Three different atoms in a one-dimensional trap

Atoms A, B and C of masses 1, 4 and 6 move on a continuous line, each in a harmonic trap with ħ = ω = 1. Pairs repel by gδ(x − x′), with g(AB) = 5, g(AC) = 10 and g(BC) = 1. E is the third level of even parity of the internal motion, without the centre of mass's ½.

Bounds are rounded outwards (lower ones down, upper ones up). Gaps come from the printed numbers.

In mass-scaled coordinates this is a plane oscillator, where a pair of reduced mass μ makes a δ line of strength γ = g√μ: 5√(4/5) = 4.4721 for AB, 10√(6/7) = 9.2582 for AC and 1√(12/5) = 1.5492 for BC. Each ordering fills a wedge of angle φ, with cos²φ = (4/5) × (6/7)/1² = 24/35 (34.10°) for BAC, cos²φ = (4/5) × (12/5)/4² = 3/25 (69.73°) for ABC and cos²φ = (6/7) × (12/5)/6² = 2/35 (76.17°) for ACB. Free levels are 1, 3, 3, 3, 5, 5, 5, 5, …, and hard cores on all three pairs give 3 + 180°/76.17° in ACB, so 3 ≤ E ≤ 5.364.

In the free states with (2, 0), (1, 1) and (0, 2) quanta along and across AB, √π V = 4.4721 × [[1, 0, 0], [0, 0, 0], [0, 0, 1/2]] + 9.2582 × [[0.5196, 0.3470, 0.3233], [0.3470, 0.6465, −0.0188], [0.3233, −0.0188, 0.3339]] + 1.5492 × [[0.4016, 0.1471, 0.1584], [0.1471, 0.3168, −0.3768], [0.1584, −0.3768, 0.7816]] ≈ [[9.905, 3.440, 3.239], [3.440, 6.476, −0.758], [3.239, −0.758, 6.538]], with eigenvalues 2.665, 7.266 and 12.989, so first order estimates 3 + 7.266/√π = 7.099, beyond even the hard-core value.

Weinstein weakens each line by letting it act on only n Hermite modes. With G their free resolvent, each negative eigenvalue of 1/γ + G(ε) is a level lifted above ε. Take ε = 3.31 and the mode exp(−x²/2), which leaves 2.81 for the motion across. On one line G = Γ(−1.155)/2Γ(−0.655) = −0.7908. Between lines √π G = Σⱼ C(2j, j) 4⁻ʲ cos²ʲφ/(2j + 1 − ε):
AB and AC: −1/2.31 − (12/35)/0.31 + (216/1225)/1.69 + (864/8575)/3.69 + 0.0605/5.69 + …, so the whole series gives G = −0.7822
AB and BC: −1/2.31 − (3/50)/0.31 + (27/5000)/1.69 + 0.000540/3.69 + 5.67×10⁻⁵/5.69 + …, so G = −0.3515
AC and BC: −1/2.31 − (1/35)/0.31 + (3/2450)/1.69 + (1/17150)/3.69 + 2.92×10⁻⁶/5.69 + …, so G = −0.2958.
On AB, AC and BC, 1/γ + G = [[0.2236 − 0.7908, −0.7822, −0.3515], [−0.7822, 0.1080 − 0.7908, −0.2958], [−0.3515, −0.2958, 0.6455 − 0.7908]], with eigenvalues −1.56, −0.014 and 0.176. Of four free levels under 3.31, two can stay, so E ≥ 3.31. At 3.36, [[−0.431, −0.688, −0.331], [−0.688, −0.546, −0.283], [−0.331, −0.283, −0.009]] lifts one of four, too few.

Rayleigh–Ritz with polynomials in each wedge's polar coordinates gives upper bounds. Gaps are relative to the shift from 3, about 1.62.
n | trial functions | lower | upper | gap | time
1 | hard cores | 3.31 | 5.37 | 127% | 0.13 s
2 | 19 | 4.24 | 5.27 | 64% | 0.16 s
4 | 61 | 4.603 | 4.625 | 1.4% | 0.18 s
8 | 127 | 4.6208 | 4.6248 | 0.25% | 0.28 s
16 | 271 | 4.6237 | 4.6248 | 0.068% | 0.59 s
32 | 433 | 4.62442 | 4.62472 | 0.019% | 1.5 s
So 4.62442 ≤ E ≤ 4.62472. Eight modes give 4.103 without AB (whose trial ⟨V⟩ is 0.075), 3.894 without AC (whose trial ⟨V⟩ is 0.066) and 4.087 without BC (whose trial ⟨V⟩ is 0.323).

The same methods enclose the other low levels of this symmetry.
level | free | bounds (lower at n = 8) | all cores hard
lowest | 1 | [2.7217, 2.7230] | 1 + 180°/76.17° ≈ 3.363 in ACB
second | 3 | [3.372222, 3.372240] | 1 + 180°/69.73° ≈ 3.581 in ABC
fourth | 3 | [4.946786, 4.946835] | 3 + 180°/69.73° ≈ 5.581 in ABC
fifth | 5 | [5.352817, 5.352878] | 1 + 360°/76.17° ≈ 5.726 in ACB
sixth | 5 | [5.652340, 5.652354] | 1 + 360°/69.73° ≈ 6.163 in ABC

Scaling all couplings:
g(AB), g(AC), g(BC) | lower at n = 16 | upper
0.5, 1, 0.1 | 3.401247 | 3.401282
2.5, 5, 0.5 | 4.28213 | 4.28299
10, 20, 2 | 4.92202 | 4.92284
50, 100, 10 | 5.28540 | 5.28566